A one-dimensional mixture of one Bose gas and two Fermi gases with contact repulsion

Spinless particles fill an infinite line, with ħ = 1, total density 1 and pair potentials λc δ(x − x′). We bound the ground-state energy per particle, E, at λ = 0.05, 0.1, 1 and 2.

Species | Density | Mass | c with A | c with B | c with C
A (boson) | 0.5 | 1 | 2 | 2 | 1
B (fermion) | 0.3 | 4 | 2 | – | 1
C (fermion) | 0.2 | 5 | 1 | 1 | –

Bounds on E and e(γ) are rounded outwards (lower ones down, upper ones up). Gaps come from the printed numbers.

A Lieb–Liniger gas of density n, inverse mass μ and coupling g has the energy density μn³e(γ)/2, with γ = g/(μn). Here e rises from γ at weak coupling to π²/3, and is enclosed from its integral equation, at the unrounded γ. The lowest state of any symmetry is bosonic, so this is a lower bound for any set of species that share μ and g. Split H into such pieces, where the μ's of those that hold a species add to at most its 1/mass, and the g's of those that hold a pair to at most its λc. The pieces' energies add to a lower bound. Like fermions never meet, so their coupling counts as ∞.

λ | Piece | n | μ | g | γ | e(γ) ≥ | Energy
0.05 | ABC | 1 | 0.06 | 0.05 | 0.833 | 0.5547 | 0.01664
0.05 | AB | 0.8 | 0.057 | 0.05 | 1.10 | 0.6854 | 0.01000
0.05 | B | 0.3 | 0.133 | ∞ | ∞ | 3.289 | 0.00591
0.05 | C | 0.2 | 0.14 | ∞ | ∞ | 3.289 | 0.00184
So E ≥ 0.0343.
0.1 | ABC | 1 | 0.12 | 0.1 | 0.833 | 0.5547 | 0.03328
0.1 | AB | 0.8 | 0.114 | 0.1 | 1.10 | 0.6854 | 0.02000
0.1 | B | 0.3 | 0.016 | ∞ | ∞ | 3.289 | 0.00071
0.1 | C | 0.2 | 0.08 | ∞ | ∞ | 3.289 | 0.00105
So E ≥ 0.0550.
1 | ABC | 1 | 0.2 | 1 | 5.00 | 1.768 | 0.1768
1 | AB | 0.8 | 0.05 | 0.24 | 6.00 | 1.918 | 0.0246
1 | A | 0.5 | 0.75 | 0.76 | 2.03 | 1.059 | 0.0496
So E ≥ 0.251. Unused coupling: AB 0.76.
2 | ABC | 1 | 0.2 | 2 | 10.0 | 2.310 | 0.2310
2 | AB | 0.8 | 0.05 | 0.38 | 9.50 | 2.274 | 0.0291
2 | A | 0.5 | 0.75 | 1.62 | 4.32 | 1.647 | 0.0772
So E ≥ 0.337. Unused coupling: AB 1.62.

From above, a group of species shares one Lieb–Liniger wavefunction, with μ averaged over its particles and g over its pairs. Groups that overlap are independent, and add the mean field λc n n′ for each two of their species. Separate domains divide the line; n is then the density inside one, and its energy is weighted by its share.

λ | Group | Domain (share) | n | μ | g | γ | e(γ) ≤ | Energy
0.05 | A | 1 (1) | 0.5 | 1 | 0.1 | 0.200 | 0.1647 | 0.01029
0.05 | B | 1 (1) | 0.3 | 0.25 | ∞ | ∞ | 3.290 | 0.01110
0.05 | C | 1 (1) | 0.2 | 0.2 | ∞ | ∞ | 3.290 | 0.00263
Mean field adds 0.02300, so E ≤ 0.0471.
0.1 | A | 1 (1) | 0.5 | 1 | 0.2 | 0.400 | 0.3030 | 0.01894
0.1 | B | 1 (1) | 0.3 | 0.25 | ∞ | ∞ | 3.290 | 0.01110
0.1 | C | 1 (1) | 0.2 | 0.2 | ∞ | ∞ | 3.290 | 0.00263
Mean field adds 0.04600, so E ≤ 0.0787.
1 | A | 1 (0.54) | 25/27 | 1 | 2 | 2.16 | 1.105 | 0.2368
1 | B | 2 (0.46) | 15/23 | 0.25 | ∞ | ∞ | 3.290 | 0.0525
1 | C | 2 (0.46) | 10/23 | 0.2 | ∞ | ∞ | 3.290 | 0.0124
Mean field adds 0.1304, so E ≤ 0.433.
2 | A | 1 (0.54) | 25/27 | 1 | 4 | 4.32 | 1.649 | 0.3534
2 | B | 2 (0.28) | 15/14 | 0.25 | ∞ | ∞ | 3.290 | 0.1416
2 | C | 3 (0.18) | 10/9 | 0.2 | ∞ | ∞ | 3.290 | 0.0812
So E ≤ 0.577.

Method | λ = 0.05 | λ = 0.1 | λ = 1 | λ = 2
E ≥, pieces of one species (0.02 s per λ) | 0.0240 | 0.0326 | 0.112 | 0.147
E ≥, pieces of up to two species (0.05 s) | 0.0297 | 0.0457 | 0.198 | 0.270
E ≥, pieces of up to three species (0.06 s) | 0.0343 | 0.0550 | 0.251 | 0.337
E ≤, all independent | 0.0471 | 0.0787 | 0.573 | 1.068
E ≤, one group | 1.0117 | 1.0117 | 1.012 | 1.012
E ≤, all apart | 0.1290 | 0.1679 | 0.452 | 0.577
E ≤, best grouping | 0.0471 | 0.0787 | 0.433 | 0.577
best gap/upper bound | 27% | 30% | 42% | 42%